Antiferromagnetic spin-1 bosons on the chain with third neighbours at filling 1

Each site of the infinite chain with third neighbours (short bonds join i to i + 1, and long bonds i to i + 3) holds any number of spin-1 bosons, with Cartesian components a, b, c, total number n and total spin S. A site has 2 short bonds and 2 long bonds.
H = −Σ_short K_ij − ½ Σ_long K_ij + Σ u_i, with K_ij = a_i†a_j + b_i†b_j + c_i†c_j + h.c. and u = 3n(n − 1) + 0.6(S² − 2n).
Bound e, the lowest energy per site at mean density ⟨n⟩ = 1.

Bounds and percentage ranges are rounded outwards (lower ends down, upper ends up). Gaps and other percentages come from the printed numbers.

Anderson's bound writes H as a sum of overlapping cluster Hamiltonians h, each at least its lowest level. Single bonds need no chemical potential here. Each h conserves N = Σ n, so small N can be diagonalized (levels at or near the minimum are rounded down, to certified floors). For the tail of large N, h is bounded by a sum of one-site floors, since ±K_ij ≤ n_i + n_j, and S² ≥ 0 gives u ≥ −4.2n + 3n².
A short bond has h = −K₁₂ + (1/3)(u₁ + u₂). For N = 0…4 the lowest levels are 0, −1, −1.4881, −0.857, 0.351. For whole n the floor is n² − 2.4n ≥ 3n − 7.2 on each end, so h ≥ 3N − 14.4, which is at least 0.6 from N = 5 on.
A long bond has 1/2 times the h of a short bond.
So e ≥ −1.4881 − 0.7441 ≥ −2.233.

Trial states bound e from above. The best Gutzwiller product of one-site states that was found has probabilities P(0), P(1), … ≈ 0.207, 0.598, 0.183, 0.012, <0.001, … with a condensate amplitude of 0.89. From its unrounded amplitudes, on-site energy 1.142 and hopping −2.361 give e ≤ −1.219. Products of clusters of 2 sites, holding 1/2 of the short bonds, give −1.256. Matrix-product states of bond dimension 2, 4 and 8 give −1.308, −1.335 and −1.360.

In the table, a cluster's bonds first have equal weights within a class, each with its share of its ends. Then each u, n and bond gets its own weight. The chemical potential is optimized for every entry. Sectors up to the listed N are certified one by one, on symmetric states, which hold the lowest level by Perron–Frobenius. Gaps from the reweighted bounds to −1.360 are relative to T = 2.41, the size of the hopping energy in the matrix-product state.
clusters | sites | N ≤ | states in the largest sector | e ≥ (equal) | e ≥ (reweighted) | gap | seconds
bonds | 2, 2 | 11 | 2184 | −2.233 | −2.233 | 36% | 0.4
pairs of adjacent bonds of one class | 3, 3 | 8 | 6582 | −1.796 | −1.786 | 18% | 0.9
4-rings | 4, 4 | 10 | 176484 | −1.706 | −1.704 | 14% | 23
4 consecutive sites | 4 | 10 | 176484 | −1.708 | −1.704 | 14% | 17

For the 4-rings, leaving the weights of n, of u or of the bonds unoptimized gives −1.704, −1.705 or −1.706. With all weights free, also making equivalent sites agree on every P(n) up to n = 4 adds nothing visible. Thus −1.704 ≤ e ≤ −1.360, and the Gutzwiller bound is too high by 5.8% to 21% of T.

With the hopping scaled by s, using reweighted pairs of adjacent bonds of one class:
s | e ≥ | Gutzwiller e ≤
1/4 | −0.151 | 0.000
1/2 | −0.576 | −0.200
3/4 | −1.147 | −0.660
5/4 | −2.459 | −1.831
3/2 | −3.152 | −2.475
2 | −4.574 | −3.822
As e is concave in s, the true hopping energy at s = 1 is at least (−4.574 + 1.36)/1 = −3.214 and at most (−1.36 + 0.151)/0.75 = −1.612.